Ground-state phase diagram of the hard-core lattice gas on the square-kagome lattice

The infinite square-kagome lattice has sites (−1,−1), (1,−1), (−1,1), (1,1) of type A and (3,0), (0,3) of type B, repeated with periods (6,0) and (0,6), with metric R² = x² + y². Each site has an occupation n = 0 or 1, and H = Σ V nᵢnⱼ − Σ μ nᵢ, counting each pair once, with couplings labelled by symmetry class. No two particles may form a pair of class 1, 2 or 3.

class | R² | example | pairs per site
1 | 4 | (−1,1) to (1,1), A–A | 2/3
2 | 5 | (1,1) to (3,0), A–B | 4/3
3 | 8 | (−1,−1) to (1,1), A–A | 1/3
4 | 16 | (1,1) to (5,1), A–A | 2/3
6 | 18 | (3,0) to (0,3), B–B | 2/3

Bound the ground-state energy per site, E₀, for all real V₄, V₆, μ_A and μ_B.

With spatial averages θ = ⟨n⟩ and P = ⟨nᵢnⱼ⟩, the energy per site is E = −(2/3)μ_A θ_A − (1/3)μ_B θ_B + (2/3)V₄P₄ + (2/3)V₆P₆. An inequality that holds in every state of a small cluster can be averaged over all the cluster's symmetry images. That makes it a linear constraint on these moments in any configuration, periodic or not. Below, a, b, c, … are the values on a cluster's sites, in order, and brackets give the classes of their pairs.

On the pair a (3,0), b (0,3) [types BB; in class 6], L₁ = ⟨b(1−a)⟩ = θ_B − P₆ ≥ 0.
On (1,1), (5,1) [types AA; in class 4], L₂ = ⟨b(1−a)⟩ = θ_A − P₄ ≥ 0.
On the triangle a (3,0), b (1,1), c (0,3) [types BAB; ab, bc excluded; ac in class 6], the integer N = a+b+c has ⟨N⟩ = θ_A + 2θ_B and ⟨N²⟩ = θ_A + 2θ_B + 2P₆, so (N−1)(N−2) ≥ 0 gives L₃ = 1 − θ_A − 2θ_B + P₆ ≥ 0.
On the square a (−1,−1), b (1,−1), c (−1,1), d (1,1) [types AAAA; all pairs excluded], only one particle fits, so L₄ = 1 − 4θ_A ≥ 0.
On a (−1,−1), b (1,−1), c (3,0), d (−1,1), e (1,1), f (0,3) [types AABAAB; ab, ad, ae, bc, bd, be, ce, de, df, ef excluded; ac, af, bf, cd in a further class 5, with R² = 17; cf in 6], L₅ = ⟨(1−b)(1−c)(1−d)(1−e)(1−f) + a(1−c)(1−f) + cf(1−a)⟩ = 1 − 2θ_A − 2θ_B + 2P₆ ≥ 0.
On the sites of L₅, ⟨2c(1−d)(1−f) + 2f(1−b)(1−c) + (1−a)(1−b)(1−d)(1−e)(1−f) + (1−a)(1−b)(1−c)(1−d)(1−e)⟩ = 2 − 8θ_A + 2θ_B − 4P₆, so L₆ = 1 − 4θ_A + θ_B − 2P₆ ≥ 0.

These, with the obvious P₄ ≥ 0 and P₆ ≥ 0, enclose a polytope with 9 vertices. As E is linear, its least value at a vertex bounds E₀ from below.

vertex | k with Lₖ = 0 | θ_A | θ_B | P₄ | P₆ | E
I | 1, 4, 6 | 1/4 | 0 | 0 | 0 | −μ_A/6
II | 1, 2, 3, 6 | 0 | 1 | 0 | 1 | (2V₆ − μ_B)/3
III | 2, 3, 5 | 0 | 1/2 | 0 | 0 | −μ_B/6
IV | 1, 2 | 0 | 0 | 0 | 0 | 0
V | 3, 4, 5, 6 | 1/4 | 1/2 | 0 | 1/4 | (V₆ − μ_A − μ_B)/6
VI | 4, 5 | 1/4 | 1/4 | 0 | 0 | (−2μ_A − μ_B)/12
VII | 2, 3, 4, 5, 6 | 1/4 | 1/2 | 1/4 | 1/4 | (V₄ + V₆ − μ_A − μ_B)/6
VIII | 2, 4, 5 | 1/4 | 1/4 | 1/4 | 0 | (2V₄ − 2μ_A − μ_B)/12
IX | 1, 2, 4, 6 | 1/4 | 0 | 1/4 | 0 | (V₄ − μ_A)/6

Periodic structures realize these:
I: particles only where x − y ≡ 1 mod 3 (6-site cell).
II: vacancies on type A and particles on type B.
III: particles only where y ≡ 0 mod 2 (6-site cell).
IV: the empty lattice.
V: particles only where x + y ≡ 2, 4, 9 mod 12 (12-site cell).
VI: particles only at (−3,0), (1,1), (−1,5), with periods (6,6), (6,−6) (12-site cell).
VII: particles only at (0,−3), (6,−3), (−3,0), (1,1), (5,1), (1,5), (5,5), (−3,6), with periods (12,0), (0,12) (24-site cell).
VIII: particles only at (0,−3), (6,−3), (1,1), (5,1), (1,5), (5,5), with periods (12,0), (0,12) (24-site cell).
IX: particles only at (1,1), (5,1), (1,5), (5,5), with periods (12,0), (0,12) (24-site cell).

As all 9 are realized, the bound is always exact. A realized vertex is a ground state wherever no adjacent vertex (in brackets) is lower, for example:
VII: 3V₆ + μ_A ≥ V₄ + μ_B (II), μ_A ≥ V₄ + V₆ (III), V₄ ≤ 0 (V), μ_B ≥ 2V₆ (VIII), μ_B ≥ V₆ (IX).
VIII: 2μ_A ≥ 2V₄ + μ_B (III), V₄ ≤ 0 (VI), 2V₆ ≥ μ_B (VII), μ_B ≥ 0 (IX).
IX: V₄ ≤ 0 (I), 4V₆ + μ_A ≥ V₄ + 2μ_B (II), μ_A ≥ V₄ (IV), V₆ ≥ μ_B (VII), μ_B ≤ 0 (VIII).

The last table starts from the box in which each moment has its own range, and admits the Lₖ by cluster size. It counts the region's vertices and those that a structure realizes. The searches whose results were kept took 0.1 s, with candidate clusters and inequalities already listed.

inequalities | vertices | realized | relative volume
none | 16 | 2 | 267
up to 2 sites | 9 | 2 | 66.8
up to 3 sites | 5 | 3 | 5.57
up to 4 sites | 9 | 5 | 1.46
up to 6 sites | 9 | 9 | 1.00